Is the CCSD density matrix that of any state? 1,3,5-triazine (C₃H₃N₃) with C1–H1 at 1.8 Å, (10e, 9o)

The model geometry is planar D3h, with these bond lengths in Å: C1–N1, C1–N3, C2–N1, C2–N2, C3–N2, C3–N3 1.32; C1–H1, C2–H2, C3–H3 1.08. Angle: N3–C1–N1 125°. From there C1–H1 is set to 1.8 Å, the pieces moving rigidly. H is the Coulomb Hamiltonian of 10 electrons in the 9 natural orbitals of a ¹A₁ CASSCF/6-31G solution, with 16 inner orbitals (9 a₁, 7 b₂) kept full. This finite model is defined by its integrals in double precision, and its lower bounds say nothing about the continuum.

Orbitals (C2v labels; main atomic weights):
1 (a₁): σ(C–N); N1/N3 2p 53%, C1 2s 18%
2 (b₁): π(C–N); C2/C3 2p 35%, N1/N3 2p 31%, N2 2p 19%
3 (a₂): π(C2–N1, C3–N3); N1/N3 2p 57%, C2/C3 2p 43%
4 (b₁): π(C–N); N2 2p 36%, C1 2p 30%, N1/N3 2p 22%
5 (a₁): σ(C1–H1); H1 1s 48%, C1 2p 36%
6 (a₁): σ*(C1–H1); H1 1s 52%, C1 2p 28%
7 (b₁): π*(C–N); C1 2p 41%, N2 2p 26%, C2/C3 2p 17%
8 (a₂): π*(C2–N1, C3–N3); C2/C3 2p 57%, N1/N3 2p 43%
9 (b₁): π*(C–N); C2/C3 2p 36%, N1/N3 2p 31%, N2 2p 18%

The determinant Φ with occupations |222220000⟩ lies at −278.3972 hartree. E is H's lowest singlet eigenvalue, in millihartree (mEh) from there, and −E will be called the correlation energy. Which positivity conditions do the CCSD moments break, and does that take the CCSD energy below E?

Energy bounds are rounded outwards (lower ones down, upper ones up), and the Hartree–Fock, MP2, CCSD and CCSD(T) energies towards E. The bounds' gaps, and the percentages that follow, come from the printed numbers.

⟨H⟩ is linear in the one- and two-electron density matrices (the moments), so its minimum under conditions that every state obeys is a lower bound, here certified in interval arithmetic. The minimizing moments are called the optimum. With annihilators a, occupations n = a†a and their total N, ⟨B†B⟩ ≥ 0 for any linear combination B of monomials aa (D), a†a† (Q) or a†a (G). For aaa (T1) or a†aa (T2), the three-electron terms cancel in ⟨B†B + BB†⟩ ≥ 0. The moments are spin-invariant, and obey the sum rules ⟨X(N − 10)⟩ = ⟨XS_z⟩ = 0 for X = 1 or a†a.

Full CI (1,408 ¹A₁ functions) gives a state Ψ with the leading weights |222220000⟩ 0.811, |222202000⟩ 0.060, |221120110⟩ 0.029, |220220020⟩ 0.020, |222020200⟩ 0.020, |212120101⟩ 0.013. Ψ proves E ≤ −145.434 and is numerically exact, so a lower bound's gap to that is its own slack. MP2, CCSD (iterated from the CISD amplitudes) and CCSD(T) are floating-point values for the same H, on the restricted Hartree–Fock solution that Φ relaxes to. Its HOMO–LUMO gap is 0.55 hartree. In mEh from Φ, it lies at −0.957, MP2 at −84.561, CCSD at −143.156 and CCSD(T) at −145.225.

The CCSD moments are symmetrized matrix elements between its left (Λ) and right states. They obey the sum rules and give its energy, but since the two states differ, squares need not be positive. Like the optima, they are uncertified. In this selection, n with no arrow counts both spins, and S is an orbital's spin.
rounded mean of | Ψ | CCSD | DQG+T1+T2 | DQG
n₁ | 1.996 | 1.997 | 1.996 | 1.990
n₂ | 1.954 | 1.955 | 1.953 | 1.941
n₃ | 1.897 | 1.899 | 1.894 | 1.885
n₄ | 1.891 | 1.895 | 1.889 | 1.881
n₅ | 1.855 | 1.857 | 1.853 | 1.847
n₆ | 0.148 | 0.145 | 0.150 | 0.157
n₇ | 0.109 | 0.105 | 0.112 | 0.122
n₈ | 0.103 | 0.102 | 0.106 | 0.117
n₉ | 0.047 | 0.046 | 0.048 | 0.060
a†₆↑a†₆↓a₅↓a₅↑ | −0.252 | −0.251 | −0.252 | −0.256
a†₈↑a†₈↓a₃↓a₃↑ | −0.148 | −0.152 | −0.149 | −0.142
a†₇↑a†₇↓a₄↓a₄↑ | −0.146 | −0.149 | −0.146 | −0.139
S₃·S₇ | −0.022 | −0.021 | −0.022 | −0.029
S₄·S₈ | −0.022 | −0.021 | −0.022 | −0.026

An eigenvalue is the least value of a condition's mean square over B with coefficients of norm 1. For the CCSD moments:
condition | eigenvalue | its operator B
D | −0.00080 | 0.76 a₇↓a₇↑ − 0.63 a₈↓a₈↑ − 0.12 a₆↓a₆↑ + 0.10 a₄↓a₄↑ + …
Q | −0.00079 | 0.74 a†₄↑a†₄↓ − 0.64 a†₃↑a†₃↓ − 0.15 a†₅↑a†₅↓ + 0.10 a†₇↑a†₇↓ + …
G | −0.00090 | 0.55 a†₄↑a₇↑ + 0.55 a†₄↓a₇↓ − 0.39 a†₅↑a₆↑ − 0.39 a†₅↓a₆↓ − 0.10 a†₄↑a₉↑ + …
T1 | −0.00052 | 0.79 a₇↓a₇↑a₁↑ − 0.30 a₉↓a₇↑a₁↑ − 0.29 a₈↓a₈↑a₁↑ + 0.27 a₉↑a₇↓a₁↑ − 0.27 a₆↓a₆↑a₁↑ + …
T2 | −0.0017 | 0.49 n₅↓a₅↑ − 0.49 n₆↑a₅↑ − 0.48 n₆↓a₅↑ + 0.38 a†₅↓a₆↓a₆↑ − 0.18 n₁↑a₅↑ + …

CCSD violates D, for example on orbitals 3 [π(C2–N1, C3–N3)], 4 [π(C–N)], 7 [π*(C–N)] and 8 [π*(C2–N1, C3–N3)]. Take B₁ = a₄↓a₃↑, B₂ = a₄↑a₃↓ and B₃ = a₈↓a₇↑.
rounded mean of | Ψ | CCSD
B₁†B₁ = n₃↑n₄↓ | 0.9073 | 0.9073
B₂†B₂ = n₃↓n₄↑ | 0.9073 | 0.9073
B₃†B₃ = n₇↑n₈↓ | 0.0127 | 0.0104
B₁†B₂ = a†₃↑a†₄↓a₄↑a₃↓ | −0.0051 | −0.0057
B₁†B₃ = a†₃↑a†₄↓a₈↓a₇↑ | −0.0966 | −0.0956
B₂†B₃ = a†₃↓a†₄↑a₈↓a₇↑ | 0.0241 | 0.0274
For B = 3B₁ − B₂ + 26B₃, the last column gives ⟨B†B⟩ = 9×0.9073 + 0.9073 + 676×0.0104 + 6×0.0057 − 156×0.0956 − 52×0.0274 = −0.2008, against 1.3660 in Ψ.

CCSD violates Q, for example on orbitals 2, 4 [π(C–N)] and 7 [π*(C–N)]. Take B₁ = a†₇↑a†₇↓, B₂ = a†₄↑a†₄↓ and B₃ = a†₂↑a†₂↓.
rounded mean of | Ψ | CCSD
B₁†B₁ = (1−n₇↑)(1−n₇↓) = 1 − n₇↑ − n₇↓ + n₇↑n₇↓ | 0.91819 | 0.92032
B₂†B₂ = (1−n₄↑)(1−n₄↓) = 1 − n₄↑ − n₄↓ + n₄↑n₄↓ | 0.02698 | 0.02597
B₃†B₃ = (1−n₂↑)(1−n₂↓) = 1 − n₂↑ − n₂↓ + n₂↑n₂↓ | 0.00644 | 0.00567
B₁†B₂ = a₇↓a₇↑a†₄↑a†₄↓ = a†₄↑a†₄↓a₇↓a₇↑ | −0.14559 | −0.14902
B₁†B₃ = a₇↓a₇↑a†₂↑a†₂↓ = a†₂↑a†₂↓a₇↓a₇↑ | −0.03998 | −0.03653
B₂†B₃ = a₄↓a₄↑a†₂↑a†₂↓ = a†₂↑a†₂↓a₄↓a₄↑ | 0.00922 | 0.00908
For B = B₁ + 7B₂ − 5B₃, the last column gives ⟨B†B⟩ = 0.92032 + 49×0.02597 + 25×0.00567 − 14×0.14902 + 10×0.03653 − 70×0.00908 = −0.02198, against 0.11735 in Ψ.

CCSD violates G, for example on orbitals 3 [π(C2–N1, C3–N3)], 5 [σ(C1–H1)], 6 [σ*(C1–H1)] and 8 [π*(C2–N1, C3–N3)]. Take B₁ = a†₆↑a₃↑, B₂ = a†₆↓a₃↓ and B₃ = a†₅↑a₈↑.
rounded mean of | Ψ | CCSD
B₁†B₁ = n₃↑(1−n₆↑) = n₃↑ − n₃↑n₆↑ | 0.87853 | 0.87704
B₂†B₂ = n₃↓(1−n₆↓) = n₃↓ − n₃↓n₆↓ | 0.87853 | 0.87704
B₃†B₃ = (1−n₅↑)n₈↑ = n₈↑ − n₅↑n₈↑ | 0.00401 | 0.00026
B₁†B₂ = a†₃↑a₆↑a†₆↓a₃↓ = −a†₃↑a†₆↓a₆↑a₃↓ | 0.00014 | 0.00025
B₁†B₃ = a†₃↑a₆↑a†₅↑a₈↑ = a†₃↑a†₅↑a₈↑a₆↑ | −0.01144 | −0.01291
B₂†B₃ = a†₃↓a₆↓a†₅↑a₈↑ = a†₃↓a†₅↑a₈↑a₆↓ | −0.00610 | −0.01071
For B = B₁ + B₂ + 60B₃, the last column gives ⟨B†B⟩ = 0.87704 + 0.87704 + 3600×0.00026 + 2×0.00025 − 120×0.01291 − 120×0.01071 = −0.14382, against 14.08854 in Ψ.

The lower bounds L are:
conditions | L | gap over −E | seconds
DQ | −1135.692 | 681% | 0.4
DQG | −170.355 | 17% | 0.5
DQG+T1 | −154.929 | 6.5% | 1.3
DQG+T1+T2 | −146.679 | 0.86% | 8.0
Each comes with an identity ⟨H⟩ − L = a sum of squares, which holds for any moments that obey the sum rules. Split by condition, the certificates found give, in mEh:
certificate | moments | D | Q | G | T1 | T2 | rounding | ⟨H⟩ − L
DQ | Ψ | 54.557 | 935.701 | – | – | – | 0.000 | 990.258
DQ | CCSD | 53.079 | 939.457 | – | – | – | 0.000 | 992.536
DQG | Ψ | 2.298 | 5.769 | 16.853 | – | – | 0.001 | 24.921
DQG | CCSD | 2.127 | 5.569 | 19.503 | – | – | 0.000 | 27.199
DQG+T1 | Ψ | 0.120 | 0.714 | 3.640 | 5.021 | – | 0.000 | 9.495
DQG+T1 | CCSD | 0.101 | 0.839 | 5.254 | 5.579 | – | 0.000 | 11.773
DQG+T1+T2 | Ψ | 0.053 | 0.091 | 0.251 | 0.022 | 0.827 | 0.001 | 1.245
DQG+T1+T2 | CCSD | 0.009 | 0.044 | 0.596 | 0.028 | 2.846 | 0.000 | 3.523

CCSD is at least 2.278 mEh above E (about 1.6% of −E), although no state has its moments. CCSD(T) is at least 0.209 mEh above E (about 0.14% of −E). MP2 is at least 60.873 mEh above E (about 42% of −E).